16 pairs in 24 uncorrelated levels, with constant pairing

A grain has 24 twofold levels at ε₁, …, ε₂₄ = 0, 1.3, 1.8, 3.5, 4.7, 5.7, 5.7, 6.2, 7.4, 7.9, 10.9, 11.4, 13.2, 15.6, 15.6, 16, 17, 18, 18.5, 18.7, 19.5, 19.7, 22.9, 23. With b_i† creating a pair in level i and n_i = b_i†b_i = 0 or 1, H = Σ 2ε_i n_i − Σ G_ij b_i†b_j, where G_ij = 0.2 for all i and j. Bound the lowest energy E of 32 electrons that are all paired (735,471 states).

Bounds are rounded outwards (lower ones down, upper ones up). Gaps come from the printed numbers.

The best single filling of 16 levels gives E ≤ 253.8 − 3.2 = 250.6. Second-order perturbation theory lowers that by 0.2²/2 + 0.2²/2.8 + 0.2²/2.8 + 0.2²/4 + … (128 terms) ≈ 0.342, to 250.258, which the bounds below show to be over E. ⟨H⟩ is linear in the positive matrix P_ij = ⟨b_i†b_j⟩ of trace 16, and a single pair's energies are ≥ −0.30, 2.30, 3.40, 6.74, 9.13, …, so E ≥ 16·(−0.30) = −4.80. Yang's cap of 16·9/24 = 6 on P's eigenvalues gives E ≥ 6·(−0.30) + 6·2.30 + 4·3.40 ≥ 25.60.

Projected BCS gives E ≤ 250.079, a gain of 0.521 on the single filling, and gaps are shares of that. Minimizing ⟨H⟩ under more and more conditions that every state obeys (⪰ 0 marks a Gram matrix) gives lower bounds:
(1) P ⪰ 0, ⟨n_i⟩ ≤ 1 and Σ⟨n_i⟩ = 16 (300 moments, 0.1 s): E ≥ 193.508, gap 10858%. This optimum has |P(1,2)| = 1.00, above √((1 − ⟨n₁⟩)(1 − ⟨n₂⟩)) = √((1 − 1.00)(1 − 1.00)), which (2) forbids.
(2) Holes, ⟨b_i b_j†⟩ ⪰ 0 (300 moments, 0.1 s): E ≥ 250.013, gap 13%.
(3) Positive density matrices for all 276 sets of two levels (576 moments, 0.8 s): E ≥ 250.013, no gain to these digits.
(4) ⟨n_i n_j⟩ ⪰ 0 and Σ_j ⟨n_i n_j⟩ = 16⟨n_i⟩ (576 moments, 0.9 s): E ≥ 250.026, gap 10%.
(5) The 48 matrices ⟨m b_i†b_j + (1 − m) b_j b_i†⟩ ⪰ 0, with m = n_k or 1 − n_k and i, j ≠ k (576 moments, 2 s): E ≥ 250.026, no gain to these digits.
At (5), dropping (2) gives 250.013, (3) gives 250.013 and (4) gives 250.013.

Some of the moments at some of these optima (uncertified), beside the trial states':
optimum | (1) | (2) | (4) | projected BCS
⟨n₁⟩ | 1.00 | 1.00 | 1.00 | 1.00
⟨n₁₃⟩ | 1.00 | 0.99 | 0.99 | 0.99
⟨n₁₄⟩ | 0.76 | 0.96 | 0.96 | 0.97
⟨n₁₅⟩ | 0.76 | 0.96 | 0.96 | 0.97
⟨n₁₆⟩ | 0.54 | 0.93 | 0.94 | 0.96
⟨n₁₇⟩ | 0.27 | 0.08 | 0.08 | 0.05
⟨n₁₈⟩ | 0.16 | 0.03 | 0.02 | 0.02
⟨n₁₉⟩ | 0.13 | 0.02 | 0.02 | 0.01
⟨n₂₀⟩ | 0.12 | 0.02 | 0.01 | 0.01
⟨n₂₄⟩ | 0.04 | 0.003 | 0.003 | 0.003
P(16,1) | 0.73 | 0.01 | 0.005 | 0.004
P(16,15) | 0.64 | 0.05 | 0.04 | 0.03
P(16,17) | 0.38 | 0.20 | 0.19 | 0.13
P(16,18) | 0.30 | 0.11 | 0.09 | 0.08
P(16,24) | 0.14 | 0.03 | 0.02 | 0.03
P's top eigenvalue | 16.00 | 1.26 | 1.22 | 1.18

In all, E is 250.026 to 250.079, with the lower bound from step (4), whose own certificate isn't printed. Other sectors are bounded by separate runs of step (5) and of the trial states. A single electron added to level 17 blocks it and brings ε = 17, for an energy of 267.216 to 267.234, while 16 pairs have 250.026 to 250.079 and 17 have 283.836 to 283.883. The first minus the mean of the other two, an odd–even difference, is 0.235 to 0.303, so an unpaired electron in this level costs energy.